From DQ towards DQG, one inequality at a time: SeH, (7e, 5o)

The bond length is set to 1.47 Å. H is the Coulomb Hamiltonian of 7 electrons in the 5 natural orbitals of a ²B₁ CASSCF/cc-pVDZ solution, with 14 inner orbitals (7 a₁, 1 a₂, 3 b₁, 3 b₂) kept full. This finite model is defined by its integrals in double precision, and its lower bounds say nothing about the continuum.

Orbitals (C2v labels; main atomic weights):
1 (b₂): Se 4pπ
2 (a₁): Se 4sσ
3 (a₁): σ; Se 4p 56%, H 1s 42%
4 (b₁): Se 4pπ
5 (a₁): σ*; H 1s 48%, Se 4p 41%

The determinant Φ with occupations |22210⟩ and unpaired spins up lies at −2400.3739 hartree. E is H's lowest doublet eigenvalue, in millihartree (mEh) from there, and −E will be called the correlation energy. Starting from the DQ lower bound, how much does each short violated inequality of type G buy?

Energy bounds are rounded outwards (lower ones down, upper ones up). The gaps and percentages that follow come from the printed numbers, and are rounded up where marked ≤.

⟨H⟩ is linear in the one- and two-electron density matrices (the moments), so its minimum under conditions that every state obeys is a lower bound, here certified in interval arithmetic. The minimizing moments are called the optimum. With annihilators a, occupations n = a†a and their total N, ⟨B†B⟩ ≥ 0 for any linear combination B of monomials aa (D), a†a† (Q) or a†a (G). With S_z = S = 1/2, the sum rules are ⟨X(N↑ − 4)⟩ = ⟨X(N↓ − 3)⟩ = ⟨XS₊⟩ = 0 for X = 1 or a†a.

Full CI (10 ²B₁ functions) gives a state Ψ with the leading weights |22210⟩ 0.983, |22012⟩ 0.014, |21211⟩ 0.0015, |22111⟩ 0.00076, |20212⟩ 0.00043, |02212⟩ 0.00023 and occupations 2.000, 1.998, 1.970, 1.000, 0.032. Ψ proves E ≤ −19.6647 and is numerically exact, so a lower bound's gap to that is its own slack. DQ gives E ≥ −21.93, a gap of 12% of the correlation energy, and DQG gives E ≥ −19.6648 (≤ 0.00051%, in 0.05 s). Each step below finds a few monomials that expose a violation in the last optimum, imposes the condition on all their combinations (a small block of its matrix), and minimizes again. Progress is given as a share of the way from DQ to DQG. Moments are uncertified, and those of the DQ optimum include the occupations 1.996, 1.994, 1.969, 1.009, 0.033.

Step 1. The optimum violates G on orbitals 3 [σ] and 5 [σ*]. Take B₁ = a†₅↑a₃↑ and B₂ = a†₃↓a₅↓.
rounded mean of | Ψ | DQ
B₁†B₁ = n₃↑(1−n₅↑) = n₃↑ − n₃↑n₅↑ | 0.983 | 0.979
B₂†B₂ = (1−n₃↓)n₅↓ = n₅↓ − n₃↓n₅↓ | 0.015 | 0.008
B₁†B₂ = a†₃↑a₅↑a†₃↓a₅↓ = a†₃↑a†₃↓a₅↓a₅↑ | −0.119 | −0.125
In the last column the cross term's size exceeds the Cauchy–Schwarz limit √(0.979×0.008) = 0.088. For B = B₁ + 6B₂, ⟨B†B⟩ = 0.979 + 36×0.008 − 12×0.125 = −0.233, against 0.095 in Ψ. Then E ≥ −21.14, up by 0.79, and 35% of the way.

Step 2. The optimum violates G on orbital 5 [σ*]. For B = a†₅↑a₅↓, B†B = (1−n₅↑)n₅↓ = n₅↓ − n₅↑n₅↓ has the mean 0.0004 in Ψ, but −0.0009 in that optimum. Then E ≥ −21.03, up by 0.11, and 40% of the way.

Step 3. The optimum violates G on orbitals 2 [Se 4sσ], 3 [σ] and 4 [Se 4pπ]. Take B₁ = a†₄↑a₃↓ and B₂ = a†₄↑a₂↓.
rounded mean of | Ψ | after step 2
B₁†B₁ = n₃↓(1−n₄↑) = n₃↓ − n₃↓n₄↑ | 0.0010 | 0.0012
B₂†B₂ = n₂↓(1−n₄↑) = n₂↓ − n₂↓n₄↑ | 0.0005 | −0.0002
B₁†B₂ = (1 − n₄↑)a†₃↓a₂↓ | −0.0007 | −0.0017
The last column's −0.0002 for B₂ is already impossible, and the cross term makes it worse. For B = B₁ + B₂, ⟨B†B⟩ = 0.0012 − 0.0002 − 2×0.0017 = −0.0024, against 0.0001 in Ψ. Then E ≥ −20.95, up by 0.08, and 43% of the way.

Step 4. The optimum violates G on orbital 3 [σ]. For B = a†₃↑a₃↓, B†B = (1−n₃↑)n₃↓ = n₃↓ − n₃↑n₃↓ has the rounded mean 0.000 in Ψ, but −0.002 in that optimum. Then E ≥ −20.56, up by 0.39, and 60% of the way.

Step 5. The optimum violates G on orbitals 2 [Se 4sσ], 3 [σ] and 5 [σ*]. Take B₁ = a†₅↑a₃↑, B₂ = a†₃↓a₅↓ and B₃ = a†₂↓a₅↓.
rounded mean of | Ψ | after step 4
B₁†B₁ = n₃↑(1−n₅↑) = n₃↑ − n₃↑n₅↑ | 0.9831 | 0.9818
B₂†B₂ = (1−n₃↓)n₅↓ = n₅↓ − n₃↓n₅↓ | 0.0145 | 0.0143
B₃†B₃ = (1−n₂↓)n₅↓ = n₅↓ − n₂↓n₅↓ | 0.0007 | 0.0026
B₁†B₂ = a†₃↑a₅↑a†₃↓a₅↓ = a†₃↑a†₃↓a₅↓a₅↑ | −0.1188 | −0.1186
B₁†B₃ = a†₃↑a₅↑a†₂↓a₅↓ = −a†₂↓a†₃↑a₅↓a₅↑ | 0.0033 | 0.0050
B₂†B₃ = −n₅↓a†₂↓a₃↓ | −0.0003 | 0.0019
For B = B₁ + 7B₂ − 4B₃, the last column gives ⟨B†B⟩ = 0.9818 + 49×0.0143 + 16×0.0026 − 14×0.1186 − 8×0.0050 − 56×0.0019 = −0.0827, against 0.0320 in Ψ. Then E ≥ −20.49, up by 0.07, and 64% of the way.

Step 6. The optimum violates G on orbitals 3 [σ] and 5 [σ*]. Take B₁ = a†₅↑a₅↓ and B₂ = a†₃↑a₃↓.
rounded mean of | Ψ | after step 5
B₁†B₁ = (1−n₅↑)n₅↓ = n₅↓ − n₅↑n₅↓ | 0.0004 | 0.0000
B₂†B₂ = (1−n₃↑)n₃↓ = n₃↓ − n₃↑n₃↓ | 0.0001 | 0.0000
B₁†B₂ = a†₅↓a₅↑a†₃↑a₃↓ = a†₃↑a†₅↓a₅↑a₃↓ | 0.0001 | 0.0007
In the last column B₁ has a mean square of about zero, which by Cauchy–Schwarz leaves no room for such a cross term. For B = B₁ − B₂, ⟨B†B⟩ = 0.0000 + 0.0000 − 2×0.0007 = −0.0014, against 0.0003 in Ψ. Then E ≥ −20.32, up by 0.17, and 71% of the way.

Step 7. The optimum violates G on orbitals 2 [Se 4sσ], 3 [σ], 4 [Se 4pπ] and 5 [σ*]. Take B₁ = a†₅↑a₂↓, B₂ = a†₃↑a₅↓ and B₃ = a†₄↑a₄↓.
rounded mean of | Ψ | after step 6
B₁†B₁ = n₂↓(1−n₅↑) = n₂↓ − n₂↓n₅↑ | 0.9828 | 0.9821
B₂†B₂ = (1−n₃↑)n₅↓ = n₅↓ − n₃↑n₅↓ | 0.0144 | 0.0140
B₃†B₃ = (1−n₄↑)n₄↓ = n₄↓ − n₄↑n₄↓ | 0.0015 | 0.0013
B₁†B₂ = a†₂↓a₅↑a†₃↑a₅↓ = a†₂↓a†₃↑a₅↓a₅↑ | −0.0033 | −0.0041
B₁†B₃ = a†₂↓a₅↑a†₄↑a₄↓ = −a†₂↓a†₄↑a₅↑a₄↓ | −0.0310 | −0.0367
B₂†B₃ = a†₅↓a₃↑a†₄↑a₄↓ = −a†₄↑a†₅↓a₄↓a₃↑ | −0.0026 | −0.0033
For B = B₁ + 4B₂ + 18B₃, the last column gives ⟨B†B⟩ = 0.9821 + 16×0.0140 + 324×0.0013 − 8×0.0041 − 36×0.0367 − 144×0.0033 = −0.2019, against 0.1824 in Ψ. Then E ≥ −20.25, up by 0.07, and 74% of the way.

Step 8. The optimum violates G on orbitals 2 [Se 4sσ] and 5 [σ*]. Take B₁ = a†₅↑a₅↓ and B₂ = a†₂↑a₂↓.
rounded mean of | Ψ | after step 7
B₁†B₁ = (1−n₅↑)n₅↓ = n₅↓ − n₅↑n₅↓ | 0.00037 | 0.00018
B₂†B₂ = (1−n₂↑)n₂↓ = n₂↓ − n₂↑n₂↓ | 0.00026 | 0.00006
B₁†B₂ = a†₅↓a₅↑a†₂↑a₂↓ = a†₂↑a†₅↓a₅↑a₂↓ | 0.00024 | 0.00044
In the last column the cross term's size exceeds the Cauchy–Schwarz limit √(0.00018×0.00006) = 0.00010. For B = B₁ − B₂, ⟨B†B⟩ = 0.00018 + 0.00006 − 2×0.00044 = −0.00064, against 0.00015 in Ψ. Then E ≥ −20.19, up by 0.06, and 77% of the way.

Step 9. The optimum violates G on orbitals 2 [Se 4sσ] and 3 [σ]. Take B₁ = a†₃↑a₂↑ and B₂ = a†₂↓a₃↓.
rounded mean of | Ψ | after step 8
B₁†B₁ = n₂↑(1−n₃↑) = n₂↑ − n₂↑n₃↑ | 0.01451 | 0.01459
B₂†B₂ = (1−n₂↓)n₃↓ = n₃↓ − n₂↓n₃↓ | 0.00167 | 0.00031
B₁†B₂ = a†₂↑a₃↑a†₂↓a₃↓ = a†₂↑a†₂↓a₃↓a₃↑ | 0.00250 | 0.00287
In the last column the cross term's size exceeds the Cauchy–Schwarz limit √(0.01459×0.00031) = 0.00213. For B = B₁ − 4B₂, ⟨B†B⟩ = 0.01459 + 16×0.00031 − 8×0.00287 = −0.00341, against 0.02123 in Ψ. Then E ≥ −20.18, up by 0.01, and 77% of the way.

Step 10. The optimum violates G on orbitals 2 [Se 4sσ], 4 [Se 4pπ] and 5 [σ*]. Take B₁ = a†₅↑a₄↑, B₂ = a†₂↓a₄↓ and B₃ = a†₅↓a₄↓.
rounded mean of | Ψ | after step 9
B₁†B₁ = n₄↑(1−n₅↑) = n₄↑ − n₄↑n₅↑ | 0.98308 | 0.98225
B₂†B₂ = (1−n₂↓)n₄↓ = n₄↓ − n₂↓n₄↓ | 0.00098 | 0.00176
B₃†B₃ = n₄↓(1−n₅↓) = n₄↓ − n₄↓n₅↓ | 0.00148 | 0.00140
B₁†B₂ = a†₄↑a₅↑a†₂↓a₄↓ = a†₂↓a†₄↑a₅↑a₄↓ | 0.03099 | 0.03467
B₁†B₃ = a†₄↑a₅↑a†₅↓a₄↓ = −a†₄↑a†₅↓a₅↑a₄↓ | 0.00074 | 0.00104
B₂†B₃ = −n₄↓a†₅↓a₂↓ | −0.00002 | 0.00145
For B = B₁ − 20B₂ + 15B₃, the last column gives ⟨B†B⟩ = 0.98225 + 400×0.00176 + 225×0.00140 − 40×0.03467 + 30×0.00104 − 600×0.00145 = −0.22435, against 0.50268 in Ψ. Then E ≥ −20.18, with no visible gain.

Some later steps, taken in the same way:
step | type | the block's lowest eigenvalue | E ≥ | of the way | gap over −E
15 | G | −0.00026 | −19.94 | 88% | 1.4%
20 | G | −0.00020 | −19.91 | 89% | 1.2%
30 | G | −0.000018 | −19.88 | 90% | 1.1%
36 | G | −0.000003 | −19.87 | 91% | 1.0%

At step 10, withdrawing the block of step 1, 2, 3, 4, 5, 6, 7, 8, 9 or 10 would cost under 0.01, under 0.01, 0.09, under 0.01, 0.05, 0.07, 0.03, 0.07, 0.01 or under 0.01 mEh. After step 36 the search finds nothing more to add. After step 36, the whole matrix still has an eigenvalue of −0.0013 in G.